Sharing the kinetic energy among the terms of the potential 4 ln r + √r + r² in two dimensions

In the continuum in two dimensions, H = −∇² + V(r) (ħ = 1, mass ½), with V(r) = 4 ln r + √r + r². Bound the lowest level E for |m| = 1, |m| = 2 and |m| = 4 by splitting H into three one-term problems. Errors, in brackets, are relative to the kinetic energy.

Bounds are rounded outwards (lower ones down, upper ones up), and the scaled levels ε are rounded down. Errors come from the printed numbers.

Give each term a share x of T = −∇². The lowest level of a sum is at least the sum of the lowest levels, which by scaling are 4[ε − ½ ln(4/x)] for 4 ln r, x^(1/5) ε for √r and √x ε for r². Each ε is the level for coefficients of unit size. It depends on λ, where the centrifugal term is (λ² − ¼)/r². For r², ε = 2 + 2λ. Validated node counts bound ε from below in the other cases. The best shares make ⟨T⟩ equal in the pieces' own ground states. Next, λ²/r² can have its own shares y, so that a piece's kinetic part is proportional to x(−d²/dr² − 1/(4r²)) + yλ²/r², and its own λ is λ√(y/x). The best y make the pieces agree on ⟨1/r²⟩ too. Moments are uncertified, as is a piece's slack, which is its energy in the true state minus its lowest level. Errors are measured from the middle of the true level's interval.

For |m| = 1, λ = 1, and the true level has 5.30756 < E < 5.30757, ⟨T⟩ ≈ 3.43 and ⟨1/r²⟩ ≈ 1.88. With ε = 1.38618, 2.08626 and 4, equal shares give 0.575 + 1.675 + 2.309, or E ≥ 4.55 (22%), and ⟨T⟩ ≈ 6.00, 1.00 and 3.46. Shares 0.5848, 0.0722 and 0.343 give 1.6992 + 1.2333 + 2.3426, or E ≥ 5.275 (0.95%), with ⟨T⟩ ≈ 3.42, 3.42 and 3.41, and ⟨1/r²⟩ ≈ 1.98, 1.89 and 1.71. With both kinds of share:
term | x | y | own λ | ε | level | ⟨1/r²⟩ | share of slack
4 ln r | 0.509 | 0.6463 | 1.1268 | 1.45721 | 1.7056 | 1.89 | 46%
√r | 0.071 | 0.0727 | 1.0119 | 2.09175 | 1.2324 | 1.89 | 1%
r² | 0.42 | 0.281 | 0.81795 | 3.6359 | 2.3563 | 1.89 | 53%
This sums to E ≥ 5.294 (0.40%), so y removes 58% of the error. The radial function r exp(−½(r/b)²) has ⟨H⟩ ≈ 2/b² + 0.845569 + 4 ln b + 1.133√b + 2b². At b = 0.765 that is 3.41749 − 0.22595 + 0.99097 + 1.17045, so E ≤ 5.353 (1.3%). The radial function r exp(−½(r/b)^1.6) has ⟨H⟩ ≈ 1.22732/b² + 1.75789 + 4 ln b + 1.27451√b + 3.32721b². At b = 0.598 that is 3.43206 − 0.29877 + 0.98558 + 1.18982, so E ≤ 5.3087 (0.033%).

For |m| = 2, λ = 2, and the true level has 8.658139 < E < 8.658140, ⟨T⟩ ≈ 4.36 and ⟨1/r²⟩ ≈ 0.763. With ε = 1.84437, 2.48857 and 6, equal shares give 2.4077 + 1.9977 + 3.4641, or E ≥ 7.86 (18%), and ⟨T⟩ ≈ 6.00, 1.20 and 5.20. Shares 0.459, 0.0664 and 0.4746 give 3.0475 + 1.4467 + 4.1335, or E ≥ 8.627 (0.71%), with ⟨T⟩ ≈ 4.36, 4.36 and 4.35, and ⟨1/r²⟩ ≈ 0.802, 0.778 and 0.726. With both kinds of share:
term | x | y | own λ | ε | level | ⟨1/r²⟩
4 ln r | 0.35 | 0.5032 | 2.3981 | 1.9811 | 3.0521670 | 0.765
√r | 0.06 | 0.0688 | 2.1417 | 2.53816 | 1.4459366 | 0.765
r² | 0.59 | 0.428 | 1.7034 | 5.40687 | 4.1530957 | 0.764
This sums to E ≥ 8.6511 (0.16%), so y removes 77% of the error. The radial function r² exp(−½(r/b)^1.7) has ⟨H⟩ ≈ 2.000934/b² + 2.618415 + 4 ln b + 1.406388√b + 4.532632b². At b = 0.677 that is 4.365715 + 1.058079 + 1.157176 + 2.077437, so E ≤ 8.65841 (0.0062%).

For |m| = 4, λ = 4, and the true level has 14.1923989 < E < 14.1923990, ⟨T⟩ ≈ 6.31 and ⟨1/r²⟩ ≈ 0.322. With ε = 2.39627, 3.08742 and 10, equal shares give 4.615 + 2.478 + 5.774, or E ≥ 12.86 (21%), and ⟨T⟩ ≈ 6.00, 1.49 and 8.66. Shares 0.317, 0.0548 and 0.6282 give 4.5148 + 1.7272 + 7.9259, or E ≥ 14.167 (0.40%), with ⟨T⟩ ≈ 6.31, 6.30 and 6.31, and ⟨1/r²⟩ ≈ 0.335, 0.329 and 0.315. With both kinds of share:
term | x | y | own λ | ε | level | ⟨1/r²⟩
4 ln r | 0.21 | 0.341 | 5.0972 | 2.60558 | 4.52844 | 0.322
√r | 0.045 | 0.057 | 4.5019 | 3.21278 | 1.72792 | 0.322
r² | 0.745 | 0.602 | 3.5957 | 9.19134 | 7.93336 | 0.322
This sums to E ≥ 14.1897 (0.043%), so y removes 89% of the error. The radial function r⁴ exp(−½(r/b)^1.8) has ⟨H⟩ ≈ 3.6871972/b² + 3.60468232 + 4 ln b + 1.5809995√b + 6.7940245b². At b = 0.764 that is 6.3169821 + 2.5279324 + 1.3819057 + 3.9656449, so E ≤ 14.192466 (0.0011%).